Conditions for an energy difference from 2-RDM bounds: 8 electrons in 6 orbitals of thioformamide with its C–H6 bond stretched to 2.15 Å

Thioformamide (CH₃NS, SMILES NC=S), with its C–H6 bond stretched from 1.09 to 2.15 Å. It lies in the xy plane. Bond lengths in Å: N–C 1.34; C–S 1.63. We keep 8 electrons in 6 delocalized RHF/cc-pVDZ orbitals, named by their main parts, and freeze the other 24. Filled in the mean field: 1 = πz(N–C) + πz(C–S), 2 = p(S) − σ(C–H6), 3 = πz(N–C) − πz(C–S), 4 = p(S) + σ(C–H6). Empty: 5 = σ*(C–H6), 6 = πz*(N–C–S).

H = Σ h_pq E_pq + ½ Σ (pq|rs)(E_pq E_rs − δ_qr E_ps), where E_pq = a_p†a_q + b_p†b_q, and a and b annihilate up and down electrons. Our bounds are for this finite model, defined by these rounded integrals, with h_pq = h_qp, (pq|rs) = (qp|rs) = (rs|pq) and all others zero. Repulsion integrals under 5 were replaced by their mean field. All energies are in millihartree.
h11 = −2608, h22 = −2514, h33 = −2420, h44 = −2214, h55 = −2174, h66 = −2413, h13 = 74, h16 = 151, h24 = −127, h25 = 316, h36 = −68, h45 = −207
(11|11) = 483, (11|22) = 292, (11|33) = 313, (11|44) = 226, (11|55) = 289, (11|66) = 405, (22|22) = 382, (22|33) = 285, (22|44) = 311, (22|55) = 389, (22|66) = 362, (33|33) = 377, (33|44) = 295, (33|55) = 248, (33|66) = 337, (44|44) = 334, (44|55) = 307, (44|66) = 275, (55|55) = 455, (55|66) = 358, (66|66) = 479
(12|12) = 6, (13|13) = 84, (15|15) = 5, (16|16) = 88, (23|23) = 8, (24|24) = 96, (25|25) = 113, (26|26) = 17, (34|34) = 12, (36|36) = 71, (45|45) = 81, (46|46) = 6, (56|56) = 17
(11|13) = 90, (11|16) = 23, (11|25) = −81, (11|36) = 87, (11|45) = 29, (22|13) = −27, (22|16) = −58, (22|24) = −25, (22|25) = −63, (22|36) = 18, (22|45) = 9, (33|13) = −30, (33|16) = 9, (33|24) = 67, (33|25) = −29, (33|36) = −32, (33|45) = 59, (44|13) = −42, (44|16) = −16, (44|24) = 26, (44|25) = 16, (44|36) = −33, (44|45) = 12, (55|13) = −12, (55|16) = −65, (55|24) = −78, (55|25) = −45, (55|36) = 37, (55|45) = −43, (66|16) = −71, (66|24) = 5, (66|25) = −114, (66|36) = 54, (66|45) = 49
(12|23) = −5, (12|26) = −7, (12|56) = 9, (13|16) = 51, (13|24) = −25, (13|36) = 53, (13|45) = −16, (15|26) = 8, (15|56) = −7, (16|24) = 18, (16|25) = 42, (16|36) = −6, (23|34) = 7, (23|46) = −5, (23|56) = −6, (24|36) = −39, (24|45) = 67, (25|36) = −37, (25|45) = −54, (26|35) = −5, (26|56) = −15, (34|46) = −6, (36|45) = −16, (46|56) = 7

Let Δ be the energy of the lowest triplet with 8 electrons less that of the lowest singlet with 8, which is a spin gap within these orbitals. The difference of two lower bounds only estimates Δ. A rigorous window takes each lower bound against the other state's upper bound, so its width is the sum of the two gaps. Which conditions narrow it? The variational 2-RDM (two-electron reduced density matrix) lower bound, or bootstrap, is a semidefinite program. Its unknowns are the one- and two-body moments (expectation values), and it minimizes ⟨H⟩ under conditions that the true state meets. The moments that it finds, the minimizer, need not be those of any state. They can be taken real, and averaged over spin rotations and the changes of orbitals' signs that leave H unchanged. For an open shell, averaging over rotations makes the program smaller but the bound weaker. We start with the sum rules ⟨N⟩ = 8, ⟨E_pq N⟩ = 8⟨E_pq⟩ and ⟨S²⟩ = 0 for the singlet, or ⟨N⟩ = 8, ⟨E_pq N⟩ = 8⟨E_pq⟩ and ⟨S²⟩ = 2 for the triplet, and with ⟨O†O⟩ ≥ 0 for every O that removes two electrons (the P condition), adds two (Q) or moves one (G). At each step we try further conditions, going on to larger ones, up to a limit, if none gains much. We shortlist them by their results, and from that list keep for both states the cheapest that narrows the window at least three quarters as much as the best. Where a cost differs between the states we give the larger.

For orbital 1, say, n1 = E11, m1 = 2 − n1, q1 = n1 − 1, S1 is its spin, and z1, s1 and d1 project on zero, single and double occupation. Numbers are computed in floating point unless they are called proved. Proved bounds are rounded outwards. Unproved energies and gains can be off by 1 in their last digit, as we round them so that they add up. Working uses the printed numbers, an expectation value given without working uses the unrounded moments, and a 0 may be a small number rounded.

The upper bounds come from trial states. Their main configurations are given as the number of electrons in each orbital, with their weights rounded down.
With 8 electrons, the lowest singlet eigenvector is at −11532.473, with 222200 88.8%, 212120 2.9%, 222020 2.4%, 202220 2.2%, 220202 0.86%, 211211 0.61%.
With 8 electrons, the lowest triplet eigenvector is at −11429.950, with 222110 71.0%, 212210 25.1%, 211211 0.49%, 221111 0.47%, 022112 0.41%, 210212 0.40%.
They put Δ at 102.523.

Step 1. P, Q and G leave gaps of 2.757 and 13.330. So the difference of the two lower bounds has an error of −10.573, and the window on Δ has width 16.087.

We look at the singlet. We show a few of the moments, rounded, in units of 10⁻⁴. We mostly pick ones that differ a lot from the trial state's, or that a test below depends on.
moment | meaning | trial state | minimizer
d6 | πz*(N–C–S) doubly occupied | 174 | 219
n6 | electrons in πz*(N–C–S) | 524 | 601
m2n6 | holes in orbital 2 times electrons in πz*(N–C–S) | 185 | 298
n5n6 | electrons in σ*(C–H6) times electrons in πz*(N–C–S) | 234 | 415
S2·S6 | spin correlation of orbital 2 and πz*(N–C–S) | 26 | 54
E51E62 | electrons from orbital 1 to σ*(C–H6) and from orbital 2 to πz*(N–C–S) | 73 | −170
E62E53 | electrons from orbital 2 to πz*(N–C–S) and from orbital 3 to σ*(C–H6) | −238 | −33
Against the trial state, the minimizer changes the terms of H that move no electrons by +5.22. Among the others, it saves most on moving two electrons from orbitals 1 and 2 to σ*(C–H6) and πz*(N–C–S) (−1.37), then two electrons from orbitals 2 and 3 to σ*(C–H6) and πz*(N–C–S) (−1.07), then a pair from orbital 1 to πz*(N–C–S) (−1.03).

To find the numbered tests, we scan thousands of simple inequalities at the minimizer, and pick a few that it breaks, favouring short ones with a large estimated gain.

(1) The spin of orbital 2 can couple to πz*(N–C–S) only while that holds one electron, and S2·S6 is −¾ in a singlet and ¼ in a triplet. So S2·S6 ≤ ¼ s6.
⟨¼ s6 − S2·S6⟩ = ¼(163) − 54 = −13.25, which is impossible. The trial state gives 18.1. Mixing in 13.25/31.35 ≈ 42% of the trial state would repair it, so alone it can close at most that much of the gap.

We look at the triplet. The unit is now 10⁻³.
moment | meaning | trial state | minimizer
q5 | excess electrons in σ*(C–H6) | 3 | −434
s5 | σ*(C–H6) singly occupied | 988 | 470
q4q5 | excess electrons in orbital 4 times excess electrons in σ*(C–H6) | −3 | −464
S5·S6 | spin correlation of σ*(C–H6) and πz*(N–C–S) | −1 | 68
E52² | a pair from orbital 2 to σ*(C–H6) | −2 | −229
Against the trial state, the minimizer changes the terms of H that move no electrons by +21.59. Among the others, it saves most on moving a pair from orbital 2 to σ*(C–H6) (−25.61), then two electrons from orbitals 2 and 4 to σ*(C–H6) (−13.36), then a pair from orbital 4 to σ*(C–H6) (−9.58).

Erdahl's T2 condition is ⟨O†O + OO†⟩ ≥ 0 for any sum O of products of a creator followed by two annihilators. The three-body terms cancel.
(2) This tests the amplitude for moving two electrons from orbital 1 and σ*(C–H6) to orbital 2 and πz*(N–C–S) with the T2 operators u = E56a3, v = E26a3 and w = E21a3, writing (u,v) for ⟨u†v + vu†⟩.
(u,u) = ⟨½ m3 + ½ n6 + ½ m3q5 − ½ m3n6 − ½ q5n6 − 2 S5·S6⟩ = ½(198) + ½(325) + ½(−1) − ½(247) − ½(26) − 2(68) = −11.5, which is already impossible
(v,v) = ⟨m3 − ½ m2m3 + ½ m2n6 − ½ m3n6 − 2 S2·S6⟩ = 198 − ½(117) + ½(213) − ½(247) − 2(45) = 32.5
(w,w) = ⟨m2 − ½ m1m2 + ½ m1m3 − ½ m2m3 − 2 S1·S2⟩ = 240 − ½(16) + ½(2) − ½(117) − 2(−2) = 178.5
(u,v) = ⟨½ E52m3 + E62E56⟩ = ½(44) + (−7) = 15
(u,w) = ⟨E21E65⟩ = −31
(v,w) = ⟨−½ E61m3 + E62E21⟩ = −½(11) + 14 = 8.5
For O = 5u − 2v + w, (O,O) = 25(−11.5) + 4(32.5) + 178.5 − 20(15) + 10(−31) − 4(8.5) = −623, which is impossible. The trial state gives 595.

(3) X = m2 − q4 − q5, or 4 less the electrons in orbitals 2, 4 and 5, takes integer values, so X² ≥ X.
⟨X⟩ = ⟨m2 − q4 − q5⟩ = 240 − 574 − (−434) = 100
⟨X²⟩ = ⟨2 + m2 + 2 z2 − s4 − s5 − 2 m2q4 − 2 m2q5 + 2 q4q5⟩ = 2000 + 240 + 2(29) − 411 − 470 − 2(126) − 2(91) + 2(−464) = 55
⟨½X(X − 1)⟩ = ½(55) − ½(100) = −22.5, which is impossible. The trial state gives 1.3.

T1 is like T2, but for products of three annihilators. Braces limit O to some orbitals. Three sets in braces give the orbitals for each of O's three factors. Doublet or quartet limits O to that spin. We can ask that a few orbitals have a positive reduced density matrix, with only the electron numbers and spins that the other orbitals can complete. Its higher moments are new unknowns, shared with any other condition on those orbitals.
A condition's cost is its number of Lagrange multipliers: one for an equation or inequality, and r(r + 1)/2 for each spin block with r rows, which makes 2034 for P, Q and G. Its gain is the rise in the bound when we add it and solve again.
To search for good orbitals for a type of condition, we estimate the gains of many choices for one state, solve with up to three of the most promising, and list the best for that state. Other candidates may just take the orbitals of a numbered test. In all we solve with 12 conditions, and list 9.
condition | cost | singlet's gain | triplet's gain | error | width
(1) alone | 1 | 0.040 | 0.000 | −10.613 | 16.047
(3) alone | 1 | 0.000 | 0.754 | −9.819 | 15.333
(2) with any coefficients | 6 | 0.003 | 0.416 | −10.160 | 15.668
doublet T1 on {2}{4,5}{2,4,5} | 21 | 0.063 | 1.734 | −8.902 | 14.290
T2 on {2,4,5}†{3}{6} | 27 | 0.000 | 0.545 | −10.028 | 15.542
(1) for every choice of orbitals | 30 | 0.040 | 0.082 | −10.531 | 15.965
T2 on {1,2} | 39 | 0.000 | 0.000 | −10.573 | 16.087
T2 on {1,5} | 39 | 0.000 | 0.014 | −10.559 | 16.073
density matrix of {2,4,5} | 91 | 0.199 | 2.971 | −7.801 | 12.917
We keep the density matrix of {2,4,5}, and the gaps become 2.558 and 10.359.

Step 2. The triplet has the larger gap. The unit is now 10⁻⁴.
moment | meaning | trial state | minimizer
q5 | excess electrons in σ*(C–H6) | 31 | −4538
s5 | σ*(C–H6) singly occupied | 9881 | 4444
m3n6 | holes in orbital 3 times electrons in πz*(N–C–S) | 444 | 2720
S4·S6 | spin correlation of orbital 4 and πz*(N–C–S) | 2 | 437
E52² | a pair from orbital 2 to σ*(C–H6) | −19 | −1998

The negative eigenvalues of the whole T1 matrix, over spin orbitals, add up to −1174 in those units, with most weight on products of the orbitals 356 (15%), 256 (11%), 366 (11%) and 266 (10%). Those of T2 add up to −3449, led by 5†26 (6%), 5†36 (4%), 6†55 (4%) and 5†16 (3%).

(4) This tests the amplitude for moving an electron from orbital 2 to orbital 4 with the T2 operators u = E26a3, v = E46a1 and w = E46a3.
(u,u) = ⟨m3 − ½ m2m3 + ½ m2n6 − ½ m3n6 − 2 S2·S6⟩ = 524
(v,v) = ⟨½ m1 + ½ n6 + ½ m1q4 − ½ m1n6 − ½ q4n6 − 2 S4·S6⟩ = 53
(w,w) = ⟨½ m3 + ½ n6 + ½ m3q4 − ½ m3n6 − ½ q4n6 − 2 S4·S6⟩ = 517
(u,v) = ⟨−½ E31E42⟩ = −71
(u,w) = ⟨½ E42m3 + E62E46⟩ = 588
(v,w) = ⟨−½ E31 − ½ E31q4 + ½ E31n6⟩ = −1
For O = u + v − w, (O,O) = 524 + 53 + 517 + 2(−71) − 2(588) − 2(−1) = −222, which is impossible. The trial state gives 497.

We solve with 11 conditions, and list 6.
condition | cost | singlet's gain | triplet's gain | error | width
(4) with any coefficients | 6 | 0.000 | 0.157 | −7.644 | 12.760
T2 on {2,4}†{6}{1,3} | 46 | 0.020 | 0.432 | −7.389 | 12.465
density matrix of {1,5,6} | 91 | 0.091 | 5.142 | −2.750 | 7.684
T2 on {2,4,5}†{6}{1,3} | 99 | 0.035 | 0.553 | −7.283 | 12.329
doublet T1 on {1,6}{2,5}{3,6} | 105 | 0.131 | 0.478 | −7.454 | 12.308
T1 on {1,2,3,6} | 220 | 0.007 | 0.341 | −7.467 | 12.569
We keep the density matrix of {1,5,6}, and the gaps become 2.467 and 5.217.

Step 3. The triplet has the larger gap.
moment | meaning | trial state | minimizer
n6 | electrons in πz*(N–C–S) | 519 | 790
q5 | excess electrons in σ*(C–H6) | 31 | −168
m3n6 | holes in orbital 3 times electrons in πz*(N–C–S) | 444 | 697
q4n6 | excess electrons in orbital 4 times electrons in πz*(N–C–S) | 228 | 481
E52 | an electron from orbital 2 to σ*(C–H6) | 210 | 261

(5) This tests the amplitude for moving two electrons from orbital 3 and σ*(C–H6) to orbital 4 and πz*(N–C–S) with the T2 operators u = E46a3, v = E43a6 and w = E56a6.
(u,u) = ⟨½ m3 + ½ n6 + ½ m3q4 − ½ m3n6 − ½ q4n6 − 2 S4·S6⟩ = 53
(v,v) = ⟨½ m3 + ½ n6 + ½ m3q4 − ½ m3n6 − ½ q4n6 − 2 S3·S4⟩ = 161
(w,w) = ⟨½ + ½ q5 − ½ n6 + d6 − ½ q5n6⟩ = 4811
(u,v) = ⟨−¼ m3 − ¼ n6 − ¼ m3q4 + ¼ m3n6 + ¼ q4n6 + S3·S4 − S3·S6 + S4·S6⟩ = 74
(u,w) = ⟨−½ E43E65 − ½ E63E45⟩ = 442
(v,w) = ⟨½ E43E65⟩ = −421
For O = 7u − 4v − w, (O,O) = 49(53) + 16(161) + 4811 − 56(74) − 14(442) + 8(−421) = −3716, which is impossible. The trial state gives 9551.

T2′ extends T2 by letting each of its two squares add its own single annihilators, on any of the same orbitals, to O.
We solve with 34 conditions, and list 11. From a long list like this one we also drop some at random, but never the best of all for that state.
condition | cost | singlet's gain | triplet's gain | error | width
T2 on {4,5}†{6}{3,6} | 24 | 0.000 | 0.113 | −2.637 | 7.571
doublet T1 on {6}{2,5}{1,3,6} | 55 | 0.049 | 0.305 | −2.494 | 7.330
T2′ on {1,3} | 81 | 0.000 | 0.063 | −2.687 | 7.621
T1 on {2,4,5,6} | 220 | 0.058 | 0.008 | −2.800 | 7.618
T1 on {2,3,5,6} | 220 | 0.054 | 0.114 | −2.690 | 7.516
density matrices of {1,3,4}, {1,3,5} and {1,3,6} | 273 | 0.139 | 0.428 | −2.461 | 7.117
T2 on {1,3,6} | 423 | 0.061 | 0.098 | −2.713 | 7.525
T1 on {1,2,3,5,6} | 875 | 0.423 | 1.211 | −1.962 | 6.050
density matrices of {2,3,5,6} and {3,4,5,6} | 1014 | 0.764 | 2.585 | −0.929 | 4.335
T1 on {2,6}{1,3,5,6}{1,2,3,4,5} | 1264 | 0.390 | 0.963 | −2.177 | 6.331
all of T1 | 2695 | 1.103 | 1.996 | −1.857 | 4.585
We keep the density matrices of {2,3,5,6} and {3,4,5,6}, and the gaps become 1.703 and 2.632.

Step 4. The triplet has the larger gap.
moment | meaning | trial state | minimizer
n6 | electrons in πz*(N–C–S) | 519 | 659
q5 | excess electrons in σ*(C–H6) | 31 | −50
s5 | σ*(C–H6) singly occupied | 9881 | 9817
E61² | a pair from orbital 1 to πz*(N–C–S) | −1525 | −1669
E51E62 | electrons from orbital 1 to σ*(C–H6) and from orbital 2 to πz*(N–C–S) | 67 | −243

We solve with 13 conditions, and list 7.
condition | cost | singlet's gain | triplet's gain | error | width
T2 on {1,3,4} | 423 | 0.000 | 0.002 | −0.927 | 4.333
all of T1 | 2695 | 0.572 | 0.735 | −0.766 | 3.028
T2′ on {1,2,5,6} | 2928 | 0.222 | 0.555 | −0.596 | 3.558
T2 on {1,2,4,6}†{1,2,5}{1,2,4,5,6} | 4236 | 0.229 | 0.189 | −0.969 | 3.917
T2 on {1,2,4,5,6}†{1,2,5}{4,5,6} | 4475 | 0.265 | 0.058 | −1.136 | 4.012
T2′ on {1,2,3,4,5,6}†{1,2,6}{2,4,5,6} | 10263 | 0.830 | 1.181 | −0.578 | 2.324
T2′ on {1,2,4,5,6} | 10455 | 0.795 | 1.135 | −0.589 | 2.405
We keep T2′ on {1,2,3,4,5,6}†{1,2,6}{2,4,5,6}, and the gaps become 0.873 and 1.451.

Step 5. The triplet has the larger gap.
moment | meaning | trial state | minimizer
n6 | electrons in πz*(N–C–S) | 519 | 652
q5 | excess electrons in σ*(C–H6) | 31 | −72
s5 | σ*(C–H6) singly occupied | 9881 | 9763
E52 | an electron from orbital 2 to σ*(C–H6) | 210 | 220
E61E52 | electrons from orbital 1 to πz*(N–C–S) and from orbital 2 to σ*(C–H6) | −564 | −717

condition | cost | singlet's gain | triplet's gain | error | width
all of T1 | 2695 | 0.146 | 0.236 | −0.488 | 1.942
T2 on {2,3,4,5,6} | 9150 | 0.083 | 0.019 | −0.642 | 2.222
T2 on {1,2,3,4,5}†{1,3,6}{1,2,3,4,5,6} | 11010 | 0.098 | 0.200 | −0.476 | 2.026
T2 on {1,2,3,4,5,6}†{2,3,4,5}{2,4,5,6} | 11421 | 0.204 | 0.044 | −0.738 | 2.076
We keep all of T1, and the gaps become 0.727 and 1.215.

In one more step we find no promising test that differs much from the earlier ones. We solve with 7 conditions, but the one that we would keep narrows the window by only 5%. We stop without it.

For comparison, P, Q and G would leave 1.386 and 8.162 with all of T1 at a cost of 2695, or 0.099 and 6.537 with all of T2′ at a cost of 30201.

For the member of the multiplet with Sz = S, which S₊ annihilates, instead of the average over rotations, P, Q and G alone would cost 5772 and leave an energy gap of 0.477 for the triplet.

For the conditions that we kept, the Lagrange multipliers write H as a constant plus terms with nonnegative expectation values (a sum-of-squares certificate, too long to print). Rounding them and the trial states, checking in exact arithmetic and rounding the result outwards proves −11533.200 ≤ E(singlet) ≤ −11532.473 and −11431.165 ≤ E(triplet) ≤ −11429.950.
So 101.308 ≤ Δ ≤ 103.250.